Intermediate Hamiltonians for the Morse potential in two dimensions

In the continuum in two dimensions, H = −∇² + V(r) (ħ = 1, mass ½), with V(r) = 20(12e^(−2r) − 2e^(−r)). Bound the lowest level E with m = 0 and with |m| = 1, by splitting off a solvable Coulomb Hamiltonian H₀ and projecting the rest on N functions. Errors, in brackets, are relative to the binding energy.

Bounds are rounded outwards (lower ones down, upper ones up), and the Sturmians' κ and Z in the safe direction. Errors come from the printed numbers.

Write H = H₀ + W with W > 0. By Cauchy–Schwarz, W ≥ Σ|i⟩(B⁻¹)ᵢⱼ⟨j| for any N functions, where Bᵢⱼ = ⟨i|1/W|j⟩. Bazley takes H₀'s lowest eigenstates, so the levels are bounded below by those of an N×N matrix, but capped at the first level of H₀ that is left out. Ritz's upper bound uses ⟨i|W|j⟩ in place of B⁻¹. Integrals and eigenvalues are enclosed in interval arithmetic, and errors are measured from the middle of a validated node count's interval. The tables give that matrix's lowest eigenvalue, the cap, and the resulting bounds.

For m = 0, −0.65431 < E < −0.65430. The base potential −4.7/r leaves W = 4.7/r − 40e^(−r) + 240e^(−2r). H₀'s levels begin −22.09, −2209/900 and −0.8836, and its first two reduced radial functions are √r e^(−47r/10) and (1 − 47r/15)√r e^(−47r/30). In the first, ⟨1/W⟩ ≈ 0.00712213, whose inverse 140.407 replaces ⟨W⟩ = 799273634/4575675 ≈ 174.679. For N = 2, with normalized functions, B ≈ [[0.00712213, −0.00311367], [−0.00311367, 0.761407]] and B⁻¹ ≈ [[140.659, 0.575205], [0.575205, 1.31571]].
N | matrix's lowest | cap | lower | Ritz
1 | 118.3 | −2209/900 | −2.46 (276%) | 153 (23500%)
2 | −1.1415 | −0.8836 | −1.142 (75%) | 12.7 (2040%)
3 | −1.0074 | −2209/4900 | −1.008 (54%) | −0.546 (17%)
4 | −0.9522 | −2209/8100 | −0.953 (46%) | −0.574 (12%)
6 | −0.9152 | −0.130710 | −0.916 (40%) | −0.586 (10%)
The cap sets the lower bound on E at N = 1.

The deeper base −10/r, tuned for N = 6, has the levels −100, −100/9 and −4. In its lowest state, ⟨1/W⟩ ≈ 0.00361381, whose inverse 276.716 replaces ⟨W⟩ = 19320200/53361 ≈ 362.066. For N = 2, with normalized functions, B ≈ [[0.00361381, −0.000663202], [−0.000663202, 0.0241184]] and B⁻¹ ≈ [[278.120, 7.64767], [7.64767, 41.6724]].
N | matrix's lowest | cap | lower | Ritz
1 | 176.7 | −100/9 | −11.2 (1610%) | 263 (40300%)
2 | 30.17 | −4 | −4.00 (511%) | 53.2 (8230%)
3 | 0.0393 | −100/49 | −2.05 (213%) | 3.61 (652%)
4 | −0.65915 | −100/81 | −1.235 (89%) | −0.625 (4.5%)
6 | −0.66243 | −100/169 | −0.6625 (1.3%) | −0.640 (2.2%)
The cap sets the lower bound on E at N = 1, 2, 3 and 4.

Bound Coulomb states are not complete, but the Sturmians Sₙ, which are √r e^(−κr) times Laguerre polynomials orthonormal in the weight 1/r, are. With a base −Z/r, they make H₀ + κ² diagonal, with entries 2κ(n + 0.5) − Z for n = 0, 1, …. Projecting W on Sₙ/r then proves E ≥ −κ² if that diagonal plus B⁻¹ is positive, and no omitted entry is negative. Any Z ≥ 4.4 keeps W positive, and Z is taken about as large as the omitted entries allow. The Ritz column uses its own κ, at which −κ² is its result. For N = 1, κ = 1.567 and Z = 4.7 give the entries −3.133 and 0.001, and B⁻¹ ≈ 19.1779 lifts the first to 16. For N = 2, κ = 0.954 and Z = 4.76 give the entries −3.806, −1.898 and 0.01. Then B ≈ [[0.07419672, −0.1026477], [−0.1026477, 0.4695877]], and the sum [[15.5144, 4.22326], [4.22326, 1.15470]] has determinant 0.079.
N | κ | Z | lower | Sturmian Ritz | time
1 | 1.567 | 4.7 | −2.46 (276%) | none found | 0.2 s
2 | 0.954 | 4.76 | −0.911 (39%) | −0.180 (72%) | 0.6 s
3 | 0.871 | 6 | −0.759 (16%) | −0.298 (54%) | 0.8 s
4 | 0.84 | 7.5 | −0.706 (7.9%) | −0.524 (20%) | 1.0 s
6 | 0.8157 | 10.5 | −0.666 (1.8%) | −0.600 (8.3%) | 1.5 s
From below, these Sturmians don't beat the best result with six bound states.

For |m| = 1, −0.54193 < E < −0.54192. With the base −4.7/r, H₀'s levels begin −2209/900, −0.8836 and −2209/4900, and its first two reduced radial functions are r^(3/2) e^(−47r/30) and (1 − 47r/75)r^(3/2) e^(−47r/50). In the first, ⟨1/W⟩ ≈ 0.514876, whose inverse 1.94222 replaces ⟨W⟩ ≈ 25.0144. For N = 2, with normalized functions, B ≈ [[0.5148755, −0.7879164], [−0.7879164, 2.562558]] and B⁻¹ ≈ [[3.66821, 1.12787], [1.12787, 0.737025]].
N | matrix's lowest | cap | lower | Ritz
1 | −0.5122 | −0.8836 | −0.884 (63%) | 22.6 (4270%)
2 | −0.7835 | −2209/4900 | −0.784 (45%) | −0.411 (24%)
3 | −0.7558 | −2209/8100 | −0.756 (40%) | −0.414 (24%)
4 | −0.7431 | −0.182562 | −0.744 (37%) | −0.414 (24%)
6 | −0.7326 | −0.0981778 | −0.733 (35%) | −0.414 (24%)
The cap sets the lower bound on E at N = 1.

The deeper base −10/r, tuned for N = 6, has the levels −100/9, −4 and −100/49. In its lowest state, ⟨1/W⟩ ≈ 0.01927306, whose inverse 51.8859 replaces ⟨W⟩ ≈ 83.3828. For N = 2, with normalized functions, B ≈ [[0.01927306, −0.01991141], [−0.01991141, 0.2154495]] and B⁻¹ ≈ [[57.3628, 5.30136], [5.30136, 5.13140]].
N | matrix's lowest | cap | lower | Ritz
1 | 40.77 | −4 | −4.00 (638%) | 72.3 (13400%)
2 | 0.517 | −100/49 | −2.05 (278%) | 5.42 (1100%)
3 | −0.54778 | −100/81 | −1.235 (128%) | −0.525 (3.1%)
4 | −0.54885 | −100/121 | −0.827 (53%) | −0.527 (2.8%)
6 | −0.54925 | −4/9 | −0.5493 (1.4%) | −0.529 (2.4%)
The cap sets the lower bound on E at N = 1, 2, 3 and 4.

With Sturmians, the entries are 2κ(n + 1.5) − Z. For N = 1, κ = 0.94 and Z = 4.7 give the entries −1.88 and 0, and B⁻¹ ≈ 2.38879 lifts the first to 0.51. For N = 2, κ = 0.813 and Z = 5.68 give the entries −3.241, −1.615 and 0.011. Then B ≈ [[0.2398524, −0.1586789], [−0.1586789, 0.2509717]], and the sum [[3.92610, 4.53146], [4.53146, 5.23457]] has determinant 0.017.
N | κ | Z | lower | Sturmian Ritz | time
1 | 0.94 | 4.7 | −0.884 (63%) | none found | 0.2 s
2 | 0.813 | 5.68 | −0.661 (22%) | −0.048 (91%) | 0.5 s
3 | 0.778 | 6.9 | −0.606 (12%) | −0.390 (28%) | 0.7 s
4 | 0.755 | 8.3 | −0.571 (5.4%) | −0.391 (28%) | 1 s
6 | 0.7421 | 11.1 | −0.5508 (1.6%) | −0.514 (5.2%) | 1.4 s
From below, these Sturmians don't beat the best result with six bound states.